He⁺ in a spherical cavity with a metal wall: local-energy bounds

In atomic units, H = −½∇² − 2/r + 2 − 0.5/(1 − r²) acts in the 3D continuum region r < 1, with ψ = 0 at r = 1. The last two terms are the potentials of the charge that the nucleus and the electron induce on the grounded wall. Bound E, the lowest level with ℓ = 2, from both sides. Levels are counted within that sector.

Bounds are rounded outwards (lower ones down, upper ones up). Gaps come from the printed numbers.

Put r = x and write the radial function as r² f(x). On 0 < x < 1,
  Hf = [−(x − x³)f″ − (6 − 6x²)f′ − (4 − 3x − 4x² + 4x³)f]/(2x − 2x³).
The boundary condition is f(1) = 0. If f > 0 inside, E lies between the extremes of the local energy e = Hf/f (Barta). For e to stay finite, f needs f′(0) = −(2/3)f(0) (the cusp) and f″(1) = −(11/2)f′(1).

For f = a₀ + a₁x + a₂x² + a₃x³ that means 2a₀ + 3a₁ = 0, a₀ + a₁ + a₂ + a₃ = 0 and 11a₁ + 26a₂ + 45a₃ = 0, so f = 57 − 38x − 67x² + 48x³ = (1 − x)(57 + 19x − 48x²). Then e = (1261 + 1524x + 76x² − 192x³)/(114 + 152x − 58x² − 96x³), which is least near x = 0.09 and greatest at x = 1, so 11.0 ≤ E ≤ 2669/112.

Degree 4 allows:
  f = (1 − x)(12 + 4x − 21x² + 9x³) = 12 − 8x − 25x² + 30x³ − 9x⁴,
  f′ = −8 − 50x + 90x² − 36x³,
  f″ = −50 + 180x − 108x²,
  (2x − 2x³)·Hf = 418x − 644x² − 301x³ + 778x⁴ − 131x⁵ − 156x⁶ + 36x⁷,
  e = (418 + 192x − 335x² − 84x³ + 36x⁴)/(24 + 32x − 34x² − 24x³ + 18x⁴).
Expand both polynomials in x^j(1 − x)^(4 − j):
j | numerator | denominator | ratio
0 | 418 | 24 | 17.42
1 | 1864 | 128 | 14.56
2 | 2749 | 206 | 13.34
3 | 1494 | 100 | 14.94
4 | 227 | 16 | 14.19
The denominators are positive, so f has no other zero and e is a weighted mean of the ratios. Rows 2 and 0 prove 13.34 ≤ E ≤ 17.42. Subdivision sharpens that to 14.18 ≤ E ≤ 17.42, with e least at x = 1.

Degree 8 does better:
  f = (1 − x)(234 + 78x − 305x² − 75x³ + 162x⁴ + 47x⁵ − 81x⁶ + 20x⁷) = 234 − 156x − 383x² + 230x³ + 237x⁴ − 115x⁵ − 128x⁶ + 101x⁷ − 20x⁸,
  f′ = −156 − 766x + 690x² + 948x³ − 575x⁴ − 768x⁵ + 707x⁶ − 160x⁷,
  f″ = −766 + 1380x + 2844x² − 2300x³ − 3840x⁴ + 4242x⁵ − 1120x⁶,
  (2x − 2x³)·Hf = 6688x − 4456x² − 17523x³ + 10104x⁴ + 20603x⁵ − 14039x⁶ − 8564x⁷ + 8815x⁸ − 1224x⁹ − 484x¹⁰ + 80x¹¹,
  e = (6688 + 8920x − 6371x² − 11558x³ + 3858x⁴ + 5235x⁵ − 1952x⁶ − 324x⁷ + 80x⁸)/(468 + 624x − 454x² − 760x³ + 174x⁴ + 418x⁵ − 68x⁶ − 122x⁷ + 40x⁸).
Expand both polynomials in x^j(1 − x)^(8 − j):
j | numerator | denominator | ratio
0 | 6688 | 468 | 14.2906
1 | 62424 | 4368 | 14.2912
2 | 243333 | 17018 | 14.2986
3 | 512064 | 35828 | 14.2923
4 | 630863 | 44164 | 14.2846
5 | 464395 | 32482 | 14.2970
6 | 200340 | 14028 | 14.2814
7 | 46837 | 3280 | 14.2796
8 | 4576 | 320 | 14.3000
Rows 7 and 8, rounded outwards, prove 14.2795 ≤ E ≤ 14.3000. Subdivision sharpens that to 14.2862 ≤ E ≤ 14.3000, with e least near x = 0.82.

The next level in the sector is Δ ≈ 23.9 higher. Polynomials fitted to flatten e about a numerical solution's energy, checked exactly, give:
degree | lower | upper | gap/Δ | seconds
5 | 13.85 | 14.66 | 0.034 | 0.009
7 | 14.275 | 14.301 | 0.0011 | 0.01
9 | 14.28845 | 14.28885 | 1.7e-5 | 0.02
11 | 14.2886519 | 14.2886562 | 1.8e-7 | 0.02

At E ≈ 14.29 the eigenfunction's series begins 1 − 0.667x − 1.64x² + 0.983x³ + 1.03x⁴ − 0.572x⁵, and f/234 begins 1 − 0.667x − 1.64x² + 0.983x³ + 1.01x⁴ − 0.491x⁵. The printed f of degree 8 has ⟨r⟩ ≈ 0.6423, against 0.6423 for the eigenfunction (both uncertified). Its bounds are 5.8e-4 Δ apart, while its mean energy is only 4.8e-9 Δ above E (from unrounded values).

The sector's lowest level of H + gr² is concave in g, with slope ⟨r²⟩. Local-energy bounds put it above 14.7200 at g = 1, above 13.8547 at g = −1 and below 14.2887 at g = 0. The two chords give 0.4313 ≤ ⟨r²⟩ ≤ 0.4340.